SU(2) electrons at fillings 1/2, 3/5 and 3/2 of graphene's N = 2 Landau level, near a weaker dielectric

Electrons with two degenerate flavours on the infinite plane are confined to graphene's N = 2 Landau level, with ν particles per flux quantum. Lengths are in magnetic lengths ℓ, and energies in e²/ℓ. A half-space with 0.25 times the host's permittivity begins at distance 3, which gives each unit charge an image 0.6. The pair potential is v(r) = 1/r + 0.6/√(r² + 36), with transform v̂(k) = 2π(1 + 0.6 exp(−6k))/k. The level's form factor is F = 1 − (3/4)x + (1/16)x², with x = k². We bound ε, the least interaction energy per particle less the uniform mean field, over all flavour states, in this projected model.

Bounds are rounded outwards: lower ones and their terms down, and upper ones (the trial states' energies) up. Gaps and percentages come from the printed numbers.

The guiding centres Rⱼ have a structure factor s = ⟨|Σⱼ exp(ik·Rⱼ)|²⟩/N ≥ 0, averaged over angles and without the mean density's peak. Write x = k² and [f] = ∫s f exp(−x/2) dx. A particle has on average aₘ = 2ν − 2(−1)ᵐ + [Lₘ] ≥ 0 partners of relative angular momentum m, with Laguerre's Lₘ(x). Swapping a pair's flavours gives −(−1)ᵐ, so the SU(2) generators' structure factor, also nonnegative, has moments [Lₘ]′ = 3 − (3/2)aₘ for even m and −3 + (1/2)aₘ for odd m. Pairs of holes can't be negative in number either, so aₘ ≥ 12 − 12/ν for odd m and 4 − 4/ν for even m. With U = (1 − (3/4)x + (1/16)x²)² v̂/(4π), ε = ε₀ + [U]/2, where ε₀ = −½∫U exp(−x/2) dx = −0.40048, rounded down. Since s ≥ 0, any W ≤ U has [W] ≤ [U], and any Y ≥ 0 has [Y] ≥ 0. A certificate is a W whose moment the constraints bound from below. Interval arithmetic proves each inequality for all x > 0.

ν = 1/2.
W = 0.053415L₀ + 0.03485L₂ + 0.02877L₃ + 0.01391L₄ + 0.00088L₅ = 0.131825 − 0.21605x + 0.21342x²/2 − 0.09321x³/6 + 0.01831x⁴/24 − 0.00088x⁵/120 ≤ U
Y = 0.00001L₀ ≥ 0

x | 0.5 | 1 | 1.6 | 2.4 | 4 | 9.2 | 9.6 | 15
U | 0.2927 | 0.0489 | 0.0006 | 0.0625 | 0.2500 | 0.0613 | 0.0312 | 1.876
W | 0.0486 | 0.0077 | 0.0006 | 0.0379 | 0.1685 | 0.0613 | 0.0296 | 1.524
Y | 0.00001 | 0.00001 | 0.00001 | 0.00001 | 0.00001 | 0.00001 | 0.00001 | 0.00001

So [W] − [Y]′ = 0.14502 − 0.26365ν + 0.05343a₀ + 0.03485a₂ + 0.02877a₃ + 0.01391a₄ + 0.00088a₅, and ε ≥ −0.4005 + 0.0065 = −0.3940.

ν = 3/5. No short certificate was found that gains much.

ν = 3/2. Use the same certificate.

So [W] − [Y]′ ≥ 0.00439 + 0.05343(a₀ − 4/3) + 0.03485(a₂ − 4/3) + 0.02877(a₃ − 4) + 0.01391(a₄ − 4/3) + 0.00088(a₅ − 4), and ε ≥ −0.40048 + 0.00219 = −0.39829.

Upper bounds come from Hartree–Fock states with full flavours and one partly filled. Uniform occupation f of a flavour gives its particles fε₀.

State | ν = 1/2 | ν = 3/5 | ν = 3/2
uniform occupation | −0.200 | −0.240 | −0.3337
stripes | −0.341 (period 5.6) | −0.351 (period 5.6) | −0.3808 (period 5.6)
triangular Wigner crystal | −0.317 | −0.339 (of holes) | −0.3728
triangular crystal of 2-particle bubbles | −0.339 | −0.357 (of holes) | −0.3801
triangular crystal of 3-particle bubbles | −0.340 | −0.351 (of holes) | −0.3806
triangular crystal of 4-particle bubbles | −0.332 | −0.335 (of holes) | −0.3779

Optimized lower bounds follow, first from the pair constraints up to a given m, and last with one group of them left out.

Constraints | ν = 1/2 | ν = 3/5 | ν = 3/2 | Time
s ≥ 0 alone | −0.401 | −0.401 | −0.4005 | –
m ≤ 1 | −0.401 | −0.401 | −0.4005 | 0.1 s
m ≤ 3 | −0.400 | −0.401 | −0.4001 | 0.1 s
m ≤ 5 | −0.394 | −0.401 | −0.3983 | 0.3 s
m ≤ 7 | −0.394 | −0.401 | −0.3981 | 0.2 s
m ≤ 11 | −0.393 | −0.401 | −0.3980 | 0.4 s
m ≤ 15 | −0.393 | −0.401 | −0.3980 | 0.4 s
m ≤ 19 | −0.393 | −0.401 | −0.3980 | 0.5 s
m ≤ 19 without aₘ ≥ 0 | −0.401 | −0.401 | −0.3980 | –
m ≤ 19 without the flavour channel | −0.393 | −0.401 | −0.3980 | –
m ≤ 19 without hole pairs | – | – | −0.4005 | –

With gaps relative to the best trial energy:
At ν = 1/2, −0.393 ≤ ε ≤ −0.341 (15%); at maximal polarization, the pair constraints of the one partly filled flavour give ε ≥ −0.392.
At ν = 3/5, −0.401 ≤ ε ≤ −0.357 (12%); at maximal polarization, the pair constraints of the one partly filled flavour give ε ≥ −0.385.
At ν = 3/2, −0.3980 ≤ ε ≤ −0.3808 (4.5%); at maximal polarization, the pair constraints of the one partly filled flavour give ε ≥ −0.3975.

The first amplitudes at the relaxations' optima are uncertified, and 0 means under 0.0005. They're left out for ν = 3/5.

m | 0 | 1 | 2 | 3 | 4 | 5 | 6 | 7
pseudopotential Vₘ | 0.635 | 0.486 | 0.478 | 0.427 | 0.370 | 0.320 | 0.292 | 0.271
ν = 1/2: aₘ with pair constraints | 0 | 1.85 | 0 | 0 | 0 | 1.65 | 4.09 | 0
in the best trial state | 0 | 1.77 | 0 | 1.32 | 0 | 1.85 | 0 | 2.26
ν = 3/2: aₘ with pair constraints | 1.33 | 4.62 | 1.33 | 4.00 | 1.33 | 4.55 | 2.70 | 4.00